Weighted clusters for the spin-1 Heisenberg model with single-ion anisotropy on a six-coordinated tetragonal net, J = (0.8, 0.3, 1), Δ = 1, D = 1

Spins 1 sit on an infinite six-coordinated tetragonal net. Its 3D cell has eight sites (A1 to A8), and A1(0,0,1) is A1 shifted by (0,0,1) cells. Each cell's 24 bonds form three symmetry classes:
class 1, J₁ = 0.8: A1–A1(0,0,1), A2–A2(0,0,1), A3–A3(0,0,1), A4–A4(0,0,1), A5–A5(0,0,1), A6–A6(0,0,1), A7–A7(0,0,1), A8–A8(0,0,1) (making chains)
class 2, J₂ = 0.3: A1–A3, A1–A3(0,0,1), A2–A5, A2–A5(0,0,1), A4–A6, A4–A6(0,0,−1), A7–A8, A7–A8(0,0,−1) (making chains)
class 3, J₃ = 1: A1–A2, A1–A6(1,0,−1), A2–A8(1,0,0), A3–A4, A3–A5(0,1,0), A4–A7(0,1,1), A5–A7, A6–A8 (making chains)
H = Σ J (SˣᵢSˣⱼ + SʸᵢSʸⱼ + Δ SᶻᵢSᶻⱼ) + D Σ (Sᶻᵢ)² counts each bond once, with Δ = 1, D = 1 and ħ = 1. Bound the ground-state energy per site, e.

Bounds are rounded outwards (lower ones down, upper ones up). Gaps and percentages come from the printed numbers.

Let t₁, t₂, t₃ be the means of ⟨SˣSˣ + SʸSʸ⟩ over each class, z₁, z₂, z₃ those of ⟨SᶻSᶻ⟩ over each class and q that of ⟨(Sᶻ)²⟩ over the sites. Then e = 0.8 t₁ + 0.3 t₂ + t₃ + 0.8 z₁ + 0.3 z₂ + z₃ + q. One bond splits by its total Sᶻ, with levels −1.6, 0.8, −0.8, −0.8, 0.8, 0.8 in class 1; −0.6, 0.3, −0.3, −0.3, 0.3, 0.3 in class 2; −2, 1, −1, −1, 1, 1 in class 3. (Sᶻ)² is 0 or 1. Term by term, e ≥ −1.6 − 0.6 − 2 = −4.2000.

Any state bounds e from above. These repeat a unit along the given cell vectors, perhaps with commuting or disjoint gates on top, so that interval arithmetic can evaluate them on the infinite lattice.
optimized unit | repeated by | e ≤
16 unentangled spins | (1,0,0) (0,1,0) (0,0,2) | −1.0485
two 8-site clusters | (1,0,0) (0,1,0) (0,0,2) | −1.2057
two 8-site clusters joined by four 3-site and two 2-site gates | (1,0,0) (0,1,0) (0,0,2) | −1.2694

For Anderson's cluster bound, spread one cell's total couplings, 6.4 for t₁, 2.4 for t₂, 8 for t₃, 6.4 for z₁, 2.4 for z₂, 8 for z₃ and 8 for q, over the matching terms in a cluster, to make an operator W. Averaged over its symmetry copies, ⟨W⟩ = 8e in the ground state, so e ≥ λ/8 for its lowest eigenvalue λ. The weights can be tuned, and other terms added with weights that cancel over equivalent places, since neither changes that average. These are four of 28 clusters tried with tuned weights, each the best trade-off of bound and simplicity in its size range, except III, picked as a weaker contrast:
I, A1 with two of its six neighbours and three further sites: A1, A3, A3(0,0,1), A4, A5(0,1,1), A7(0,1,1)
II, A1 with its six neighbours: A1, A3, A3(0,0,1), A1(0,0,1), A1(0,0,−1), A2, A6(1,0,−1)
III, a pentagon with two of its 17 neighbours: A1, A2, A8(1,0,0), A6(1,0,0), A1(0,0,1), A5, A4(1,0,1)
IV, A1 with its six neighbours and two further sites: A1, A3, A3(0,0,1), A1(0,0,1), A1(0,0,−1), A2, A6(1,0,−1), A2(0,0,−1), A6(1,0,0)

The table has certified lower bounds on e, with the number of free weights in brackets. The gap is from a row's best bound to the best trial state's energy, relative to 1.9361, that state's depth below the infinite-temperature energy 2/3.
cluster | sites | bonds by class | equal weights | tuned weights | added pair terms | added three-site terms | gap | seconds
I | 6 | 1+2+4 | −1.9872 | −1.8191 (5) | −1.7712 (9) | −1.7650 (23) | 26% | 1
II | 7 | 3+4+2 | −2.0289 | −1.7700 (7) | −1.7700 (9) | −1.7692 (23) | 26% | 2
III | 7 | 1+2+4 | −2.2877 | −2.1268 (5) | −2.1143 (9) | −2.1131 (23) | 44% | 1
IV | 9 | 5+4+4 | −2.0107 | −1.7503 (12) | −1.4600 (25) | not run | 9.8% | 24
On IV, tuned weights close 35% of the gap from −2.0107 and added pair terms 39%. The 6 sites of I beat the 7 of III by 0.3481.

Number the sites of II from 1 to 7. Each row's terms share its weight evenly.
for | terms | equal weight | mean in a ground state of that W | tuned weight
t₁ | 1–4, 1–5 | 64/15 | −0.950 | 6.39
t₁ | 2–3 | 32/15 | −1.400 | 0.01
t₂ | 1–2, 1–3 | 1.2 | −0.007 | 1.34
t₂ | 2–5, 3–4 | 1.2 | −0.150 | 1.06
t₃ | 1–6, 1–7 | 8 | −1.162 | 8
z₁ | 1–4, 1–5 | 64/15 | −0.065 | 6.36
z₁ | 2–3 | 32/15 | −0.478 | 0.04
z₂ | 1–2, 1–3 | 1.2 | 0.001 | 2.06
z₂ | 2–5, 3–4 | 1.2 | −0.037 | 0.34
z₃ | 1–6, 1–7 | 8 | −0.205 | 8
q | 1 | 8/7 | 0.539 | 7.64
q | 2, 3 | 16/7 | 0.488 | 0.02
q | 4, 5 | 16/7 | 0.271 | −0.16
q | 6, 7 | 16/7 | 0.405 | 0.5
Equal weights let t₁ be −1.400 on 2–3 but −0.950 on the equivalent 1–4. Tuning gives these two terms the weights 0.010 and 3.2, and both means become −1.075 in a mixture of the tuned W's lowest states. For total Sᶻ = 1, 2, 3, 4, 5, W's lowest levels are −14.1598, −14.1625, −14.1651, −13.8283, −13.0574, and no other sector goes below the least of them. With these rounded weights, interval Cholesky factorization proves W ≥ −14.1652, so e ≥ −1.7707. The table's −1.7700 comes from a separate certificate, with the weights tuned to seven decimals.

The best lower bound is the table's entry for IV with added pair terms, whose certificate isn't printed. So −1.4600 ≤ e ≤ −1.2694, which is 0.2209 to 0.4115 below the unentangled state's −1.0485.
uncertified mean | optimum of cluster IV | best trial state | difference × coefficient in e
t₁ | −0.9506 | −0.9860 | −0.0283
t₂ | −0.1604 | 0.0000 | 0.0481
t₃ | −0.8162 | −0.7222 | 0.0940
z₁ | −0.1667 | −0.1149 | 0.0414
z₂ | −0.0312 | 0.0000 | 0.0094
z₃ | −0.1716 | −0.1281 | 0.0435
q | 0.4793 | 0.4616 | −0.0177
The last column adds up to 0.1904, which differs from cluster IV's gap of 0.1906 owing to rounding.

Retuning cluster II, without added terms, at other values of D gives these bounds, beside some of its uncertified means:
D | e ≥ | q
0.25 | −2.1261 | 0.54
0.5 | −2.0001 | 0.48
0.75 | −1.8825 | 0.46
1.25 | −1.6624 | 0.42
1.5 | −1.5593 | 0.40
2 | −1.3669 | 0.37